The third gap of the optical superlattice −3 cos 2x − 6 cos 4x + 8 cos 6x

An atom on the infinite line has H = −d²/dx² + V with V = −3 cos 2x − 6 cos 4x + 8 cos 6x, of period π, in recoil units. Bound the gap between bands 3 and 4.

Bounds are rounded outwards (lower ones down, upper ones up). Percentages, and bounds on the gap for this V, come from the printed numbers.

V is even, so by Floquet theory gap n lies between the levels aₙ and bₙ that grow out of cos nx and sin nx. Here they are a₃ and b₃, of antiperiod π. Subdividing the period proves V ≥ v = −11.1, against −17 from the amplitudes alone.

a₃ is the second level among cos x, cos 3x, cos 5x, …, where
V cos x = −1.5 cos x − 4.5 cos 3x + cos 5x + 4 cos 7x
V cos 3x = −4.5 cos x + 4 cos 3x − 1.5 cos 5x − 3 cos 7x + 4 cos 9x
V cos 5x = cos x − 1.5 cos 3x − 1.5 cos 7x − 3 cos 9x + 4 cos 11x
Twice the mean of f(H − E)g, for f and g up to cos 5x, is the matrix

  [−0.5 − E, −4.5, 1]
  [−4.5, 13 − E, −1.5]
  [1, −1.5, 25 − E]

At E = 14.1 its pivots in Gaussian elimination (exact in sign) are −14.6, 0.287 and −0.425. As two are negative, min–max gives a₃ < 14.1. On the omitted waves H − E ≥ q² + v − E, where q ≥ 7 is the wave number. So the Schur complement is at least the matrix minus Σ uuᵀ/(q² + v − E), with u each wave's column of couplings. For the lower bound take E = 13.1:

omitted | u | denominator
cos 7x | (4, −3, −1.5) | 49 − 11.1 − 13.1 = 24.8
cos 9x | (0, 4, −3) | 81 − 11.1 − 13.1 = 56.8
cos 11x | (0, 0, 4) | 121 − 11.1 − 13.1 = 96.8

The entries that change are
(1, 1): −13.6 − 16/24.8 ≈ −14.2452
(1, 2): −4.5 + 12/24.8 ≈ −4.0161
(1, 3): 1 + 6/24.8 ≈ 1.2419
(2, 2): −0.1 − 9/24.8 − 16/56.8 ≈ −0.7446
(2, 3): −1.5 − 4.5/24.8 + 12/56.8 ≈ −1.4702
(3, 3): 11.9 − 2.25/24.8 − 9/56.8 − 16/96.8 ≈ 11.4855

The pivots become −14.2, 0.388 and 3.05. As only one is negative, a₃ ≥ 13.1.

b₃ is the second level among sin x, sin 3x, sin 5x, …, where
V sin x = 1.5 sin x + 1.5 sin 3x − 7 sin 5x + 4 sin 7x
V sin 3x = 1.5 sin x − 4 sin 3x − 1.5 sin 5x − 3 sin 7x + 4 sin 9x
V sin 5x = −7 sin x − 1.5 sin 3x − 1.5 sin 7x − 3 sin 9x + 4 sin 11x
Up to sin 5x the matrix is

  [2.5 − E, 1.5, −7]
  [1.5, 5 − E, −1.5]
  [−7, −1.5, 25 − E]

At E = 5.1 its pivots are −2.60, 0.765 and −1.33. As two are negative, b₃ < 5.1. For the lower bound take E = 4.7:

omitted | u | denominator
sin 7x | (4, −3, −1.5) | 49 − 11.1 − 4.7 = 33.2
sin 9x | (0, 4, −3) | 81 − 11.1 − 4.7 = 65.2
sin 11x | (0, 0, 4) | 121 − 11.1 − 4.7 = 105.2

The entries that change are
(1, 1): −2.2 − 16/33.2 ≈ −2.6819
(1, 2): 1.5 + 12/33.2 ≈ 1.8614
(1, 3): −7 + 6/33.2 ≈ −6.8193
(2, 2): 0.3 − 9/33.2 − 16/65.2 ≈ −0.2165
(2, 3): −1.5 − 4.5/33.2 + 12/65.2 ≈ −1.4515
(3, 3): 20.3 − 2.25/33.2 − 9/65.2 − 16/105.2 ≈ 19.9421

The pivots become −2.68, 1.08 and 1.72. As only one is negative, b₃ ≥ 4.7.

So 8 ≤ a₃ − b₃ ≤ 9.4. With other numbers of waves in each sector:

waves | b₃ | a₃ | uncertainty/gap | time
2 | [4.3, 5.8] | [11.9, 14.4] | 46% | 1 ms
3 | [4.74, 5.08] | [13.19, 14.10] | 14% | 2 ms
4 | [4.78, 4.96] | [13.42, 13.60] | 4.2% | 1 ms
5 | [4.8093, 4.8129] | [13.4487, 13.4525] | 0.086% | 1 ms
6 | [4.80958, 4.81040] | [13.4488, 13.4516] | 0.042% | 2 ms
7 | [4.80963, 4.80976] | [13.44905, 13.44921] | 0.0034% | 2 ms
8 | [4.80964529, 4.80964628] | [13.44906092, 13.44906192] | 2.3×10⁻⁵% | 2 ms

The gap therefore lies in [8.63941464, 8.63941663].

Perturbatively, a₃ − b₃ is about twice the amplitude for scattering from wave number −3 to 3. Keeping only forward steps:
−3 → −1 → 1 → 3: (−1.5)×(−1.5)×(−1.5)/(8×8) ≈ −0.0527
−3 → −1 → 3: (−1.5)×(−3)/8 ≈ 0.563
−3 → 1 → 3: (−3)×(−1.5)/8 ≈ 0.563
−3 → 3: 4
Twice their sum is about 10.1, which is 1.17 times the true value.

Changing one amplitude:

amplitude of cos 6x | a₃ − b₃
−8 | [−5.24, −5.23]
0 | [1.76, 1.77]
4 | [5.20, 5.21]
8 | [8.63, 8.64]
16 | [15.5, 15.6]
24 | [22.5, 22.6]

The change of sign proves that gap 3 closes for some amplitude between −8 and 0.